Ising model on the ABC-stacked triangular lattice, with J₁, J₂, J₃, J₅ and J₆

The infinite ABC-stacked triangular lattice consists of the integer points (x, y, z) with x − y ≡ z mod 3, with metric R² = x² + xy + y² + 4z². Each site has a spin σ = ±1, and H = Σ J σᵢσⱼ, counting each pair once, with couplings labelled by symmetry class.

class | R² | example | pairs per site
1 | 3 | (0,0,0) to (1,1,0) | 3
2 | 5 | (0,0,0) to (1,0,1) | 3
3 | 8 | (0,0,0) to (0,2,1) | 3
5 | 11 | (0,0,0) to (2,1,1) | 6
6 | 12 | (0,0,0) to (2,2,0) | 3

Bound the ground-state energy per site, E₀, for (J₁, J₂, J₃, J₅, J₆) = (4, 3, 2, 1, 1), (3, 2, 1, −2, 2), (−6, −4, 3, 1, 2), (12, 5, 5, −2, 3) and (3, −2, 2, −1, 2).

With spatial averages C = ⟨σᵢσⱼ⟩, the energy per site is E = 3J₁C₁ + 3J₂C₂ + 3J₃C₃ + 6J₅C₅ + 3J₆C₆. An inequality that holds in every state of a small cluster can be averaged over all the cluster's symmetry images. That makes it a linear constraint on these moments in any configuration, periodic or not. Below, a, b, c, … are the values on a cluster's sites, in order, and brackets give the classes of their pairs. Each step adds a constraint that the last optimum violates, and minimizes E again. The steps were picked from a wider search, with the final certificate known.

For (4, 3, 2, 1, 1), E = 12C₁ + 9C₂ + 6C₃ + 6C₅ + 3C₆. Term by term, E ≥ −36 at the moments (C₁, C₂, C₃, C₅, C₆) = (−1, −1, −1, −1, −1).
On the triangle a (0,0,0), b (1,1,0), c (1,0,1) [ab in class 1; ac, bc in 2], ⟨(a+b+c)²⟩ = 3 + 2C₁ + 4C₂ ≥ 1, as the sum is odd, so L₁ = 1 + C₁ + 2C₂ ≥ 0. It was −2 at the last optimum; now linear programming gives E ≥ −27 at (−1, 0, −1, −1, −1).
On the triangle a (0,0,0), b (2,2,0), c (0,2,1) [ac, bc in 3; ab in 6], (a+b+c)² ≥ 1 gives L₂ = 1 + 2C₃ + C₆ ≥ 0. It was −2; now E ≥ −21 at (−1, 0, −1, −1, 1).
On (0,0,0), (−1,2,0), (2,1,1) [ab in 1; ac, bc in 5], (a+b+c)² ≥ 1 gives L₃ = 1 + C₁ + 2C₅ ≥ 0. It was −2; now E ≥ −15 at (−1, 0, −1, 0, 1).
On (2,−1,0), (0,0,0), (1,1,0) [all pairs in class 1], (a+b+c)² ≥ 1 gives L₄ = 1 + 3C₁ ≥ 0. It was −2; now E ≥ −12 at (−1/3, −1/3, −1, −1/3, 1).
On a (0,0,0), b (2,2,0), c (1,0,1), d (2,1,1), e (0,2,1) [cd, ce, de in 1; ac, bd in 2; ae, be in 3; ad, bc in 5; ab in 6], ⟨(a+b+c+d+e)²⟩ = 5 + 6C₁ + 4C₂ + 4C₃ + 4C₅ + 2C₆ ≥ 1, so L₅ = 2 + 3C₁ + 2C₂ + 2C₃ + 2C₅ + C₆ ≥ 0. It was −4/3; now E ≥ −8 at (−1/3, −1/3, −1, 1/3, 1).
On a (0,0,0), b (1,1,0), c (−1,2,0), d (1,0,1), e (0,2,1) [ab, ac, bc, de in 1; ad, bd, be, ce in 2; ae, cd in 3], ⟨(a+b+c+d+e)²⟩ = 5 + 8C₁ + 8C₂ + 4C₃ ≥ 1, so L₆ = 1 + 2C₁ + 2C₂ + C₃ ≥ 0. It was −4/3, but (−1/3, −1/3, 1/3, −1/3, −1/3) still reaches −8.
On a (0,0,0), b (1,1,0), c (−1,2,0), d (0,−1,1), e (1,0,1) [ab, ac, bc, de in 1; ad, ae, be in 2; ce in 3; bd, cd in 5], ⟨(a+b+c+d+e)²⟩ = 5 + 8C₁ + 6C₂ + 2C₃ + 4C₅ ≥ 1, so L₇ = 2 + 4C₁ + 3C₂ + C₃ + 2C₅ ≥ 0. It was −2/3, but (−1/3, −1/3, 1/3, 0, −1) still reaches −8.
On (4,−2,0), (0,0,0), (2,2,0) [all pairs in class 6], (a+b+c)² ≥ 1 gives L₈ = 1 + 3C₆ ≥ 0. It was −2; now E ≥ −22/3 at (−1/3, −1/9, −1/9, −1/9, −1/3).
The certificate is E + 22/3 = 2L₅ + L₆ + L₇ + (1/3)L₈, in which no term is negative. From above, a search of periodic cells suggests σ = −1 only where 2x + z ≡ 0, 1, 3 mod 6 (6-site cell). Per cell 12 of 18, 10 of 18, 10 of 18, 20 of 36 and 12 of 18 pairs are antiparallel, which matches the optimum, so E₀ = −22/3.
Relative to the ordering energy (a uniformly random configuration’s energy minus this one’s), 22/3, the gap went 391%, 268%, 186%, 105%, 64%, 9.1%, 9.1%, 9.1%, 0, and dropping one constraint reopens it to 9.1% (L₅), 9.1% (L₆), 9.1% (L₇) or 9.1% (L₈). For general couplings the multipliers are J₁ − J₂ − J₅ on L₄, 2J₃ + J₅ − J₂ on L₅, J₂ + J₃ − 4J₅ on L₆, J₂ − 2J₃ + 2J₅ on L₇ and (J₂ − 2J₃ − J₅ + 3J₆)/3 on L₈. Varying J₅ alone, the proof holds for 1/2 ≤ J₅ ≤ 1. Below 1/2 the structure is beaten by σ = −1 only where y + 4z ≡ 0, 1, 3, 6 mod 8 (8-site cell), with moments (−1/3, 0, −1/3, 0, −1/3).

For (3, 2, 1, −2, 2), E = 9C₁ + 6C₂ + 3C₃ − 12C₅ + 6C₆. With L₁ to L₈, E ≥ −18 at (−1/3, −1/3, 1/3, 1, −1/3).
On (−2,1,0), (0,3,0), (1,0,1) [ac, bc in 5; ab in 6], (a+b−c)² ≥ 1 gives L₉ = 1 − 2C₅ + C₆ ≥ 0. It was −4/3; now E ≥ −10 at (−1/3, −1/3, 1/3, 1, 1).
The certificate is E + 10 = L₄ + 3L₆ + 6L₉. Take σ = −1 only where y + 2z ≡ 0, 1 mod 4 (4-site cell). Per cell 8 of 12, 8 of 12, 4 of 12, 8 of 24 and 8 of 12 pairs are antiparallel, and the moments are (−1/3, −1/3, 1/3, 1/3, −1/3), so E₀ = −10.
Relative to the ordering energy, 10, the gap went 80%, 0, and dropping one constraint reopens it to 20% (L₄), 40% (L₆) or 80% (L₉). The simpler choice of σ = −1 only where x + z ≡ 0 mod 2 (2-site cell) has moments (−1/3, 1/3, −1, 1/3, 1), so the certificate's nonzero term is L₉ = 4/3, and it lies 6·(4/3) = 8 above the lower bound.

For (−6, −4, 3, 1, 2), E = −18C₁ − 12C₂ + 9C₃ + 6C₅ + 6C₆. With L₁ to L₉, E ≥ −41 at (1, 1, −1/3, −1, −1/3).
On (0,0,0), (1,1,0), (0,2,1) [ab in 1; bc in 2; ac in 3], (a−b+c)² ≥ 1 gives L₁₀ = 1 − C₁ − C₂ + C₃ ≥ 0. It was −4/3; now E ≥ −29 at (1, 1, 1, −1, −1/3).
On (0,0,0), (1,1,0), (2,2,0) [ab, bc in 1; ac in 6], (a−b+c)² ≥ 1 gives L₁₁ = 1 − 2C₁ + C₆ ≥ 0. It was −4/3; now E ≥ −21 at (1, 1, 1, −1, 1).
On (0,0,0), (1,1,0), (0,−1,1) [ab in 1; ac in 2; bc in 5], (b+c−a)² ≥ 1 gives L₁₂ = 1 − C₁ − C₂ + C₅ ≥ 0. It was −2; now E ≥ −17 at (1/3, 1/3, −1/3, −1/3, −1/3).
On a (2,−1,0), b (0,0,0), c (−2,1,0), d (1,1,0), e (−1,2,0), f (0,−1,1), g (0,2,1) [ab, ad, bc, bd, be, ce, de in 1; bf, dg, eg in 2; af, bg, cf in 3; ae, cd, fg in a further class 4, with R² = 9; ag, cg, df, ef in 5; ac in 6], ⟨(a−2b+c+d+e+2f−g)²⟩ = 13 − 10C₁ − 12C₂ + 12C₃ + 4C₅ + 2C₆ ≥ 1, so L₁₃ = 6 − 5C₁ − 6C₂ + 6C₃ + 2C₅ + C₆ ≥ 0. It was −2/3; now E ≥ −16 at (1/3, 2/3, 0, 0, −1/3).
The certificate is E + 16 = (1/4)L₈ + (15/4)L₁₁ + 3L₁₂ + (3/2)L₁₃. Take σ = −1 only where x + 2y − z ≡ 0, 1 mod 4 (4-site cell). Per cell 4 of 12, 2 of 12, 6 of 12, 12 of 24 and 8 of 12 pairs are antiparallel, which matches the optimum, so E₀ = −16.
Relative to the ordering energy, 16, the gap went 156%, 81%, 31%, 6.3%, 0, and dropping one constraint reopens it to 3.1% (L₈), 31% (L₁₁), 31% (L₁₂) or 6.3% (L₁₃). For general couplings the multipliers are (2J₁ − 5J₂ − 3J₃ − 6J₅ + 4J₆)/4 on L₈, −9J₂ − 6J₃ − 18J₅ on L₁₀, (9J₂ + 3J₃ + 6J₅ − 6J₁)/4 on L₁₁, −3J₂ − 3J₃ on L₁₂ and (3J₂ + 3J₃ + 6J₅)/2 on L₁₃. Varying J₃ alone, the proof holds for 2 ≤ J₃ ≤ 3.

For (12, 5, 5, −2, 3), E = 36C₁ + 15C₂ + 15C₃ − 12C₅ + 9C₆. With L₁ to L₁₃, E ≥ −25 at (−1/3, 1/3, −1, 1, 1).
On the sites of L₃, (a+b−c)² ≥ 1 gives L₁₄ = 1 + C₁ − 2C₅ ≥ 0. It was −4/3; now E ≥ −24 at (−1/3, 0, −1/3, 1/3, −1/3).
On a (1,−2,0), b (2,−1,0), c (0,0,0), d (3,0,0), e (1,1,0), f (−1,2,0), g (1,0,1), k (−1,1,1), l (0,2,1), add these lines, whose means follow the arrows:
  3(gk + gl + kl) + ab + ac + bc + bd + be + ce + cf + de + ef → 18C₁
  3(fk + fl) + cg + eg − 2bg → 6C₂
  4fg + ag + dg → 6C₃
  −3(bk + bl) → −6C₅
  ad + af + df → 3C₆
  ae + cd − 2bf → 0, in class 4
Over 2⁹ states the least sum is −9, so L₁₅ = 3 + 6C₁ + 2C₂ + 2C₃ − 2C₅ + C₆ ≥ 0. It was −2/3; now E ≥ −41/2 at (−1/6, −1/6, −1/3, 1/3, −1/3).
On the sites of L₁₅, add:
  ab + bd + ce + cf + ef + gk + gl + kl − (bc + be) → 6C₁
  cg + ck + eg + el + fk + fl → 6C₂
  2fg + ag + cl + dg + ek → 6C₃
  −(bk + bl) → −2C₅
  ad + af + df → 3C₆
Over 2⁹ states the least sum is −5, so L₁₆ = 5 + 6C₁ + 6C₂ + 6C₃ − 2C₅ + 3C₆ ≥ 0. It was −2/3; now E ≥ −20 at (−1/3, 0, −1/3, 0, −1/3).
The certificate is E + 20 = (1/2)L₈ + (21/4)L₁₅ + (3/4)L₁₆. Take σ = −1 only where y + 4z ≡ 0, 1, 3, 6 mod 8 (8-site cell). Per cell 16 of 24, 12 of 24, 16 of 24, 24 of 48 and 16 of 24 pairs are antiparallel, which matches the optimum, so E₀ = −20.
Relative to the ordering energy, 20, the gap went 25%, 20%, 2.5%, 0, and dropping one constraint reopens it to 5.0% (L₈), 12% (L₁₅) or 2.5% (L₁₆). The simpler choice of σ = −1 only where y + 2z ≡ 0, 1 mod 4 (4-site cell) has moments (−1/3, −1/3, 1/3, 1/3, −1/3), so the certificate's nonzero term is L₁₆ = 4/3, and it lies (3/4)·(4/3) = 1 above the lower bound.

For (3, −2, 2, −1, 2), E = 9C₁ − 6C₂ + 6C₃ − 6C₅ + 6C₆. With L₁ to L₁₆, E ≥ −15 at (−1/3, 1, −1/3, 1/3, −1/3).
On the sites of L₁, (a+b−c)² ≥ 1 gives L₁₇ = 1 + C₁ − 2C₂ ≥ 0. It was −4/3; now E ≥ −11 at (−1/3, 1/3, −1/3, 1/3, −1/3).
On a (0,0,0), b (1,1,0), c (0,−1,1), d (1,0,1), e (2,1,1) [ab, cd, de in 1; ac, ad, bd, be in 2; ae, bc in 5; ce in 6], ⟨(c+d+e−a−b)²⟩ = 5 + 6C₁ − 8C₂ − 4C₅ + 2C₆ ≥ 1, so L₁₈ = 2 + 3C₁ − 4C₂ − 2C₅ + C₆ ≥ 0. It was −4/3; now E ≥ −43/5 at (−11/45, 1/15, −1/3, 1/3, −1/3).
On a (0,0,0), b (1,1,0), c (−1,2,0), d (0,−1,1), e (2,1,1) [ab, ac, bc in 1; ad, be in 2; ae, bd, cd, ce in 5; de in 6], ⟨(a+b+c−d−e)²⟩ = 5 + 6C₁ − 4C₂ − 8C₅ + 2C₆ ≥ 1, so L₁₉ = 2 + 3C₁ − 2C₂ − 4C₅ + C₆ ≥ 0. It was −8/15; now E ≥ −25/3 at (−1/3, 1/9, −1/3, 1/9, −1/3).
On a (2,−1,0), b (0,0,0), c (3,0,0), d (−1,2,0), e (2,2,0), f (0,3,0), g (3,−1,1), k (1,0,1), l (−1,1,1), m (2,1,1), o (0,2,1), p (1,3,1), r (2,0,2), s (0,1,2), t (1,2,2), add:
  6(gk + gm + kl + lo + mp + op) + 4(km + ko + mo + rs + rt + st) − 2(ac + bd + ef) → 54C₁
  −2(ak + bk + cm + do + em + fo) − 4(gr + kr + ks + ls + mr + mt + os + ot + pt) → −48C₂
  3(am + bo + ck + dk + eo + fm) − 4(kt + ms + or) → 6C₃
  −2(al + ao + bg + bm + co + cp + dm + dp + eg + ek + fk + fl) − 4(gs + gt + lr + lt + pr + ps) → −48C₅
  6(gl + gp + lp) + 3(af + be + cd) → 27C₆
  4(go + kp + lm) − 2(ad + ae + bc + bf + cf + de) → 0, in class 4
Over 2¹⁵ states the least sum is −37, so L₂₀ = 37 + 54C₁ − 48C₂ + 6C₃ − 48C₅ + 27C₆ ≥ 0. It was −8/3; now E ≥ −8 at (−1/3, 1/6, −1/2, 1/6, 0).
The certificate is E + 8 = (21/8)L₂ + (3/4)L₄ + (1/8)L₂₀. Take σ = −1 only at (1,−2,0), (0,0,0), (1,1,0), (0,3,0), (3,3,0), (1,0,1), (0,2,1), (0,1,2), with periods (2,0,2), (0,4,−1), (−4,4,1) (16-site cell). Per cell 32 of 48, 20 of 48, 32 of 48, 48 of 96 and 32 of 48 pairs are antiparallel, and the moments are (−1/3, 1/6, −1/3, 0, −1/3), so E₀ = −8.
Relative to the ordering energy, 8, the gap went 88%, 38%, 7.5%, 4.2%, 0, and dropping one constraint reopens it to 25% (L₂), 1.8% (L₄) or 4.2% (L₂₀). The simpler choice of σ = −1 only where y ≡ 0, 1 mod 4 (4-site cell) has moments (−1/3, 1/3, −1/3, −1/3, −1/3), so the certificate's nonzero term is L₂₀ = 8, and it lies (1/8)·8 = 1 above the lower bound.

The searches whose results were kept took 1 s.